Certified bond orders and spin correlations of 1,2,4,5-tetramethylenebenzene in the Hubbard model

The molecule is C₁₀H₁₀, with the SMILES [CH2]C1=CC(=C)C(=C)C=C1[CH2]. Its 10 carbons, numbered in that order, have one π orbital each, and the 10 bonds are 1–2–3–4–5, 6–7, 8–9–10, 2–9, 4–6 and 6–8. The Hamiltonian is H = −t Σ hᵢⱼ + U Σ nᵢ↑nᵢ↓, where hᵢⱼ = Σσ (c†ᵢσ cⱼσ + h.c.) hops along a bond. Here t = 1 and U = 4, so energies are in units of t.

Consider the lowest state of this finite lattice model with 10 π electrons and total spin S = Sᶻ = 0, or the equal mixture if there are several. We bound its expectation values of nine local operators X, such as h₁₂, n₁↑n₁↓ and S₁·S₂. A bond's order is ⟨hᵢⱼ⟩/2.

Bounds are rounded outwards (lower ones down, upper ones up). Ratios and percentages come from the printed numbers.

The Hückel levels are ±2.303, ±1.618, ±1.303, ±0.618 and 0 (twice), so 10 free electrons leave an open shell, with two in the two orbitals at 0. A Lanczos vector of spin 0 over 63,504 determinants shows that the lowest singlet has ⟨H⟩ ≤ −5.4679, against −4.5909 for the best determinant found, a correlation energy of 0.8770. So that singlet's ⟨X⟩ lies between the least and greatest values over all moments that obey its ceiling on ⟨H⟩, make ⟨A†B⟩ a positive semidefinite matrix, and have ⟨A†Z⟩ = 0 for Z = Σnᵢ − 10 and the total Sᶻ and S⁺. They are also invariant under spin rotations, particle–hole conjugation and the four permutations of the atoms that preserve H. A and B run over 1, cᵢσ, nᵢ, nᵢ↑nᵢ↓, cᵢ↑cᵢ↓ and the spins Sᵢ and the families below, together with adjoints, spin-rotated images and i ↔ j.

level | added | moments | ⟨H⟩ ≥ | room under the ceiling | room/correlation energy | seconds for all X
1 | nᵢ↓cᵢ↑ on the 10 atoms | 91 | −6.4611 | 0.9932 | 113% | 2.0
2 | Sᶻᵢcⱼ↑ + S⁻ᵢcⱼ↓ on the 10 bonds; Sᶻᵢcₖ↑ + S⁻ᵢcₖ↓ on the 14 pairs i, k two bonds apart | 317 | −5.6637 | 0.1958 | 22% | 6.1
3 | nᵢcⱼ↑ on the 10 bonds; c†c and cc on all 45 pairs (the D, Q and G conditions); c†ⱼ↓cᵢ↑cᵢ↓ on the 10 bonds | 917 | −5.6005 | 0.1326 | 15% | 56
4 | stationarity conditions, ⟨[H, A†B]⟩ = 0, true of any eigenstate, for A and B of the form cᵢ↑ or nᵢ↓cᵢ↑ | 917 | −5.5940 | 0.1261 | 14% | 57

Each end of each interval on ⟨X⟩ has its own verified certificate.

X | level 1 | level 2 | level 3 | level 4 | symmetry-averaged trial state
h₁₂ | [0.39, 1.64] | [0.70, 1.34] | [0.766, 1.295] | [0.867, 1.201] | 1.069
h₂₃ | [0.33, 1.34] | [0.64, 1.18] | [0.674, 1.113] | [0.751, 1.035] | 0.880
h₂₉ | [−0.09, 1.48] | [0.32, 1.08] | [0.387, 1.007] | [0.484, 0.869] | 0.677
h₁₂ − h₂₉ | [−0.87, 1.46] | [−0.26, 0.88] | [−0.147, 0.801] | [0.038, 0.667] | 0.392
n₁↑n₁↓ | [0.005, 0.145] | [0.029, 0.099] | [0.0342, 0.0917] | [0.0484, 0.0733] | 0.0621
n₂↑n₂↓ | [0.045, 0.222] | [0.083, 0.163] | [0.0883, 0.1538] | [0.1109, 0.1368] | 0.1217
S₁·S₂ | [−0.71, 0.71] | [−0.51, −0.20] | [−0.492, −0.241] | [−0.469, −0.276] | −0.389
S₁·S₃ | [−0.73, 0.73] | [−0.08, 0.20] | [−0.008, 0.187] | [0.000, 0.179] | 0.152
S₂·S₉ | [−0.69, 0.69] | [−0.32, 0.03] | [−0.283, −0.005] | [−0.257, −0.012] | −0.144

Level 4 proves that bond 1–2 has a higher order than 2–9. At these digits no level proves that the spins on atoms 1 and 3 are ferromagnetically correlated, as in the trial state. Subtracting level 4's intervals of h₁₂ and h₂₉ would give [−0.002, 0.717], 1.14 times as wide as bounding the difference itself. Stationarity narrows the intervals by 8% for S₁·S₃ up to 60% for n₂↑n₂↓.

A worse trial state raises the ceiling. At level 3 the interval for h₂₉ then grows like this:

ceiling raised by | room | interval | width/√room
0 | 0.1326 | [0.387, 1.007] | 1.7
0.1 | 0.2326 | [0.289, 1.105] | 1.7
0.4 | 0.5326 | [0.090, 1.301] | 1.7
2 | 2.1326 | [−0.523, 1.772] | 1.6

From the first row to the third, the width goes as the room to the power 0.48, near the ½ expected if the least energy at fixed ⟨X⟩ is quadratic in ⟨X⟩.